Three different atoms in a one-dimensional trap

Atoms A, B and C of masses 3, 4 and 3 move on a continuous line, each in a harmonic trap with ħ = ω = 1. Pairs repel by gδ(x − x′), with g(AB) = 3, g(AC) = 10 and g(BC) = 1. E is the lowest level of even parity of the internal motion, without the centre of mass's ½.

Bounds are rounded outwards (lower ones down, upper ones up). Gaps come from the printed numbers.

In mass-scaled coordinates this is a plane oscillator, where a pair of reduced mass μ makes a δ line of strength γ = g√μ: 3√(12/7) = 3.9279 for AB, 10√(3/2) = 12.247 for AC and 1√(12/7) = 1.3093 for BC. Each ordering fills a wedge of angle φ, with cos²φ = (12/7) × (3/2)/3² = 2/7 (57.688°) for BAC, cos²φ = (12/7) × (12/7)/4² = 9/49 (64.623°) for ABC and cos²φ = (3/2) × (12/7)/3² = 2/7 (57.688°) for ACB. Free levels are 1, 3, 3, 3, 5, 5, 5, 5, …, and hard cores on all three pairs give 1 + 180°/64.623° in ABC, so 1 ≤ E ≤ 3.786.

In the free state with (0, 0) quanta along and across AB, √π V = 3.9279 + 12.247 + 1.3093 ≈ 17.484, so first order estimates 1 + 17.484/√π = 10.864, beyond even the hard-core value.

Weinstein weakens each line by letting it act on only n Hermite modes. With G their free resolvent, each negative eigenvalue of 1/γ + G(ε) is a level lifted above ε. Take ε = 2.34 and the mode exp(−x²/2), which leaves 1.84 for the motion across. On one line G = Γ(−0.67)/2Γ(−0.17) = 0.3034. Between lines √π G = Σⱼ C(2j, j) 4⁻ʲ cos²ʲφ/(2j + 1 − ε):
AB and AC: −1/1.34 + (1/7)/0.66 + (3/98)/2.66 + (5/686)/4.66 + (5/2744)/6.66 + …, so the whole series gives G = −0.2913
AB and BC: −1/1.34 + (9/98)/0.66 + (243/19208)/2.66 + 0.00194/4.66 + 0.000311/6.66 + …, so G = −0.3396
AC and BC: −1/1.34 + (1/7)/0.66 + (3/98)/2.66 + (5/686)/4.66 + (5/2744)/6.66 + …, so G = −0.2913.
On AB, AC and BC, 1/γ + G = [[0.2546 + 0.3034, −0.2913, −0.3396], [−0.2913, 0.0816 + 0.3034, −0.2913], [−0.3396, −0.2913, 0.7638 + 0.3034]], with eigenvalues −0.011, 0.760 and 1.26. Of one free level under 2.34, none can stay, so E ≥ 2.34. At 2.39, [[0.611, −0.266, −0.318], [−0.266, 0.438, −0.266], [−0.318, −0.266, 1.120]] lifts zero of one, too few.

Rayleigh–Ritz with polynomials in each wedge's polar coordinates gives upper bounds. Gaps are relative to the shift from 1, about 1.91.
n | trial functions | lower | upper | gap | time
1 | 7 | 2.34 | 3.12 | 41% | 0.12 s
2 | 19 | 2.877 | 2.916 | 2.0% | 0.14 s
4 | 61 | 2.9090 | 2.9140 | 0.26% | 0.16 s
8 | 127 | 2.9128 | 2.9140 | 0.063% | 0.23 s
16 | 271 | 2.91362 | 2.91393 | 0.016% | 0.46 s
32 | 433 | 2.913831 | 2.913924 | 0.0049% | 0.95 s
So 2.913831 ≤ E ≤ 2.913924. Eight modes give 2.204 without AB (whose trial ⟨V⟩ is 0.144), 2.124 without AC (whose trial ⟨V⟩ is 0.044) and 2.336 without BC (whose trial ⟨V⟩ is 0.349).

The same methods enclose the other low levels of this symmetry.
level | free | bounds (lower at n = 8) | all cores hard
second | 3 | [3.778785, 3.778792] | 1 + 180°/57.688° ≈ 4.120 in BAC
third | 3 | [3.906573, 3.906592] | 1 + 180°/57.688° ≈ 4.120 in ACB
fourth | 3 | [4.8103, 4.8142] | 3 + 180°/64.623° ≈ 5.785 in ABC
fifth | 5 | [5.627126, 5.627159] | 3 + 180°/57.688° ≈ 6.120 in BAC
sixth | 5 | [5.780619, 5.780626] | 3 + 180°/57.688° ≈ 6.120 in ACB

Scaling all couplings:
g(AB), g(AC), g(BC) | lower at n = 16 | upper
0.3, 1, 0.1 | 1.683921 | 1.684002
1.5, 5, 0.5 | 2.53533 | 2.53570
6, 20, 2 | 3.26155 | 3.26172
30, 100, 10 | 3.685481 | 3.685495